Density-matrix bounds for GeH₃⁺ as the orbital space grows

The model geometry is planar D3h, with these bond lengths in Å: each Ge–H 1.53. H(M) is the Coulomb Hamiltonian of 6 electrons in the 3 highest filled orbitals of restricted Hartree–Fock/cc-pVDZ and the first M − 3 of their MP2 natural virtual orbitals, with 14 inner orbitals (7 a₁, 1 a₂, 3 b₁, 3 b₂) kept full. This finite model is defined by its integrals in double precision, and its lower bounds say nothing about the continuum.

Orbitals (C2v labels; main atomic weights; outer means beyond the valence shells):
1 (a₁): σ(Ge–H); Ge 4s 60%, H 1s 39%
2 (a₁): σ(Ge–H1); Ge 4p 45%, H1 1s 35%
3 (b₂): σ(Ge–H2, Ge–H3); H2/H3 1s 53%, Ge 4p 45%
4 (a₁): σ*(Ge–H); H 1s 56%, Ge 4s 39%
5 (a₁): σ*(Ge–H1); Ge 4p 51%, H1 1s 28%
6 (b₂): σ*(Ge–H2, Ge–H3); Ge 4p 51%, H2/H3 1s 42%
7 (b₁): Ge 4pπ
8 (a₁), 9 (b₂): outer
10 (a₂), 11 (b₁): outer Ge d
12 (a₁), 13 (a₁), 14 (b₂): outer
15 (b₂): outer H p

E(M) is its lowest singlet eigenvalue, in millihartree (mEh) from the Hartree–Fock determinant Φ, at −2076.7613 hartree. How tight are the lower bounds at M = 4, 6, 7, 11, 12, 14 and 15, and does a bound for one space hold in the next?

Energy bounds are rounded outwards (lower ones down, upper ones up), and the tabulated MP2, CCSD and CCSD(T) energies towards E. The gaps and percentages that follow come from the printed numbers, and are rounded up where marked ≤.

⟨H⟩ is linear in the one- and two-electron density matrices (the moments), so its minimum under conditions that every state obeys is a lower bound, here certified in interval arithmetic. The minimizing moments are called the optimum. With annihilators a, occupations n = a†a and their total N, ⟨B†B⟩ ≥ 0 for any linear combination B of monomials aa (D), a†a† (Q) or a†a (G). For aaa (T1) or a†aa (T2), the three-electron terms cancel in ⟨B†B + BB†⟩ ≥ 0. The moments are spin-invariant, and obey the sum rules ⟨X(N − 6)⟩ = ⟨XS_z⟩ = 0 for X = 1 or a†a.

The MP2 occupations of orbitals 4 to 15 are 0.015, 0.010, 0.010, 0.0076, 0.0041, 0.0041, 0.0040, 0.0040, 0.0023, 0.0022, 0.0022, 0.0016. Full CI gives the trial states Ψ, which are numerically exact.
M | determinants | totally symmetric singlet functions | distinct moments | E ≤
4 | C(4,3)² = 16 | 7 | 53 | −9.2204
6 | C(6,3)² = 400 | 95 | 204 | −42.5822
7 | C(7,3)² = 1,225 | 152 | 245 | −46.5605
11 | C(11,3)² = 27,225 | 2,361 | 1,075 | −73.811
12 | C(12,3)² = 48,400 | 4,089 | 1,533 | −78.44
14 | C(14,3)² = 132,496 | 10,792 | 2,863 | −90.04
15 | C(15,3)² = 207,025 | 16,683 | 3,795 | −95.10

Lower bounds, each with its gap over the correlation energy −E(M) and its seconds (– was not run):
M | DQ | DQG | DQG+T1 | DQG+T1+T2
4 | −9.2205 (≤ 0.0011%, 0.01) | −9.2205 (≤ 0.0011%, 0.02) | −9.2205 (≤ 0.0011%, 0.02) | −9.2205 (≤ 0.0011%, 0.04)
6 | −91.6 (115%, 0.02) | −54.20 (27%, 0.04) | −43.597 (2.4%, 0.09) | −42.6697 (0.21%, 0.4)
7 | −113.0 (143%, 0.03) | −61.11 (31%, 0.06) | −49.63 (6.6%, 0.1) | −46.7155 (0.33%, 0.6)
11 | −257.1 (248%, 0.5) | −89.69 (22%, 0.7) | −84.12 (14%, 1.9) | −74.102 (0.39%, 19)
12 | −271.9 (247%, 1.1) | −94.17 (20%, 1.5) | −89.26 (14%, 3.9) | –
14 | −302 (235%, 7.1) | −103.60 (15%, 8.4) | −100.45 (12%, 19) | –
15 | −310 (226%, 14) | −107.04 (13%, 18) | – | –
At M = 4 there are only two holes, for which Q is exact.

At M = 6 (moments are uncertified), the DQG optimum violates T1, for example on orbitals 2 [σ(Ge–H1)], 3 [σ(Ge–H2, Ge–H3)], 4 [σ*(Ge–H)] and 5 [σ*(Ge–H1)]. Take B₁ = a₃↓a₃↑a₂↑, B₂ = a₄↓a₄↑a₂↑ and B₃ = a₅↓a₅↑a₂↑ (braces are anticommutators).
rounded mean of | Ψ | DQG
{B₁†, B₁} = n₂↑n₃↑n₃↓ + (1−n₂↑)(1−n₃↑)(1−n₃↓) = 1 − n₂↑ − n₃↑ − n₃↓ + n₂↑n₃↑ + n₂↑n₃↓ + n₃↑n₃↓ | 0.9699 | 0.9796
{B₂†, B₂} = n₂↑n₄↑n₄↓ + (1−n₂↑)(1−n₄↑)(1−n₄↓) | 0.0096 | 0.0057
{B₃†, B₃} = n₂↑n₅↑n₅↓ + (1−n₂↑)(1−n₅↑)(1−n₅↓) | 0.0075 | 0.0052
{B₁†, B₂} = [n₂↑ + (1−n₂↑)]a†₃↑a†₃↓a₄↓a₄↑ = a†₃↑a†₃↓a₄↓a₄↑ | −0.0633 | −0.0796
{B₁†, B₃} = [n₂↑ + (1−n₂↑)]a†₃↑a†₃↓a₅↓a₅↑ = a†₃↑a†₃↓a₅↓a₅↑ | −0.0221 | −0.0040
{B₂†, B₃} = [n₂↑ + (1−n₂↑)]a†₄↑a†₄↓a₅↓a₅↑ = a†₄↑a†₄↓a₅↓a₅↑ | 0.0057 | 0.0056
For B = B₁ + 9B₂ − 5B₃, the last column gives ⟨B†B + BB†⟩ = 0.9796 + 81×0.0057 + 25×0.0052 − 18×0.0796 + 10×0.0040 − 90×0.0056 = −0.3255, against 0.5036 in Ψ. Alone, this 3×3 block gives E ≥ −53.90, closing 2.6% of the gap.

At M = 6, the DQG optimum violates T2, for example on orbitals 1 [σ(Ge–H)], 2 [σ(Ge–H1)], 3 [σ(Ge–H2, Ge–H3)], 4 [σ*(Ge–H)], 5 [σ*(Ge–H1)] and 6 [σ*(Ge–H2, Ge–H3)]. Take B₁ = a†₃↓a₅↑a₄↑, B₂ = a†₆↓a₅↑a₁↑ and B₃ = a†₆↓a₅↑a₂↑.
rounded mean of | Ψ | DQG
{B₁†, B₁} = (1−n₃↓)n₄↑n₅↑ + n₃↓(1−n₄↑)(1−n₅↑) = n₃↓ − n₃↓n₄↑ − n₃↓n₅↑ + n₄↑n₅↑ | 0.9687 | 0.9776
{B₂†, B₂} = n₁↑n₅↑(1−n₆↓) + (1−n₁↑)(1−n₅↑)n₆↓ | 0.0085 | 0.0069
{B₃†, B₃} = n₂↑n₅↑(1−n₆↓) + (1−n₂↑)(1−n₅↑)n₆↓ | 0.0043 | 0.0011
{B₁†, B₂} = −[n₅↑ + (1−n₅↑)]a†₄↑a†₆↓a₃↓a₁↑ = −a†₄↑a†₆↓a₃↓a₁↑ | 0.0330 | 0.0477
{B₁†, B₃} = −[n₅↑ + (1−n₅↑)]a†₄↑a†₆↓a₃↓a₂↑ = −a†₄↑a†₆↓a₃↓a₂↑ | 0.0294 | 0.0356
{B₂†, B₃} = [n₅↑(1−n₆↓) − (1−n₅↑)n₆↓]a†₁↑a₂↑ = (n₅↑ − n₆↓)a†₁↑a₂↑ | 0.0019 | −0.0025
For B = B₁ − 6B₂ − 10B₃, the last column gives ⟨B†B + BB†⟩ = 0.9776 + 36×0.0069 + 100×0.0011 − 12×0.0477 − 20×0.0356 − 120×0.0025 = −0.2484, against 0.9487 in Ψ. Alone, this 3×3 block gives E ≥ −53.96, closing 2.1% of the gap.

At M = 7, the DQG optimum violates T1, for example on orbitals 2 [σ(Ge–H1)], 3 [σ(Ge–H2, Ge–H3)] and 4 [σ*(Ge–H)]. For B = a₄↓a₃↑a₂↑, {B†, B} = n₂↑n₃↑n₄↓ + (1−n₂↑)(1−n₃↑)(1−n₄↓) = 1 − n₂↑ − n₃↑ − n₄↓ + n₂↑n₃↑ + n₂↑n₄↓ + n₃↑n₄↓ has the mean 0.003 in Ψ, but −0.003 in that optimum. Alone, this inequality gives E ≥ −61.04, closing 0.5% of the gap.

At M = 7, the DQG optimum violates T2, for example on orbitals 1 [σ(Ge–H)], 2 [σ(Ge–H1)], 3 [σ(Ge–H2, Ge–H3)], 4 [σ*(Ge–H)] and 6 [σ*(Ge–H2, Ge–H3)]. Take B₁ = a†₄↓a₃↑a₁↑, B₂ = a†₁↓a₆↑a₁↑ and B₃ = a†₂↓a₆↑a₁↑.
rounded mean of | Ψ | DQG
{B₁†, B₁} = n₁↑n₃↑(1−n₄↓) + (1−n₁↑)(1−n₃↑)n₄↓ = n₄↓ + n₁↑n₃↑ − n₁↑n₄↓ − n₃↑n₄↓ | 0.9694 | 0.9779
{B₂†, B₂} = n₁↑(1−n₁↓)n₆↑ + (1−n₁↑)n₁↓(1−n₆↑) | 0.0043 | 0.0016
{B₃†, B₃} = n₁↑(1−n₂↓)n₆↑ + (1−n₁↑)n₂↓(1−n₆↑) | 0.0072 | 0.0010
{B₁†, B₂} = −[n₁↑ + (1−n₁↑)]a†₁↓a†₃↑a₆↑a₄↓ = −a†₁↓a†₃↑a₆↑a₄↓ | 0.0327 | 0.0496
{B₁†, B₃} = −[n₁↑ + (1−n₁↑)]a†₂↓a†₃↑a₆↑a₄↓ = −a†₂↓a†₃↑a₆↑a₄↓ | 0.0296 | 0.0355
{B₂†, B₃} = −[n₁↑n₆↑ − (1−n₁↑)(1−n₆↑)]a†₂↓a₁↓ = (1 − n₁↑ − n₆↑)a†₂↓a₁↓ | 0.0010 | −0.0013
For B = B₁ − 8B₂ − 7B₃, the last column gives ⟨B†B + BB†⟩ = 0.9779 + 64×0.0016 + 49×0.0010 − 16×0.0496 − 14×0.0355 − 112×0.0013 = −0.3069, against 0.7718 in Ψ. Alone, this 3×3 block gives E ≥ −60.81, closing 2.1% of the gap.

The best bounds enclose the fall in E at each step. The last two columns name the first trial state that lies below the smaller space's lower bound.
step | at least | at most | undercuts DQG | undercuts DQ
4 → 6 | −9.2205 − (−42.5822) = 33.3617 | −9.2204 − (−42.6697) = 33.4493 | M = 6 | M = 6
6 → 7 | −42.6697 − (−46.5605) = 3.8908 | −42.5822 − (−46.7155) = 4.1333 | M = 11 | M = 15
7 → 11 | −46.7155 − (−73.811) = 27.0955 | −46.5605 − (−74.102) = 27.5415 | M = 11 | none here
11 → 12 | −74.102 − (−78.44) = 4.338 | −73.811 − (−89.26) = 15.449 | M = 14 | none here
12 → 14 | −89.26 − (−90.04) = 0.78 | −78.44 − (−100.45) = 22.01 | M = 15 | none here
14 → 15 | −100.45 − (−95.10) = −5.35, but 0 since the spaces are nested | −90.04 − (−107.04) = 17 | none here | none here
So a bound does not carry over: the best one for M = 4, 6, 7, 11 or 12 is provably false in the next space.

Floating-point approximations, and the side of E(M) on which the bounds put them:
M | MP2 | CCSD | CCSD(T)
4 | −7.2 above | −9.2205 undecided | −9.2205 undecided
6 | −28.4 above | −42.01 above | −42.388 above
7 | −31.5 above | −45.80 above | −46.30 above
11 | −53.1 above | −72.94 above | −73.54 above
12 | −56.8 above | −77.54 above | −78.17 above
14 | −65.7 above | −89.05 above | −89.76 above
15 | −69.7 above | −94.12 above | −94.84 above
With all 25 virtual orbitals, MP2 gives −80.6.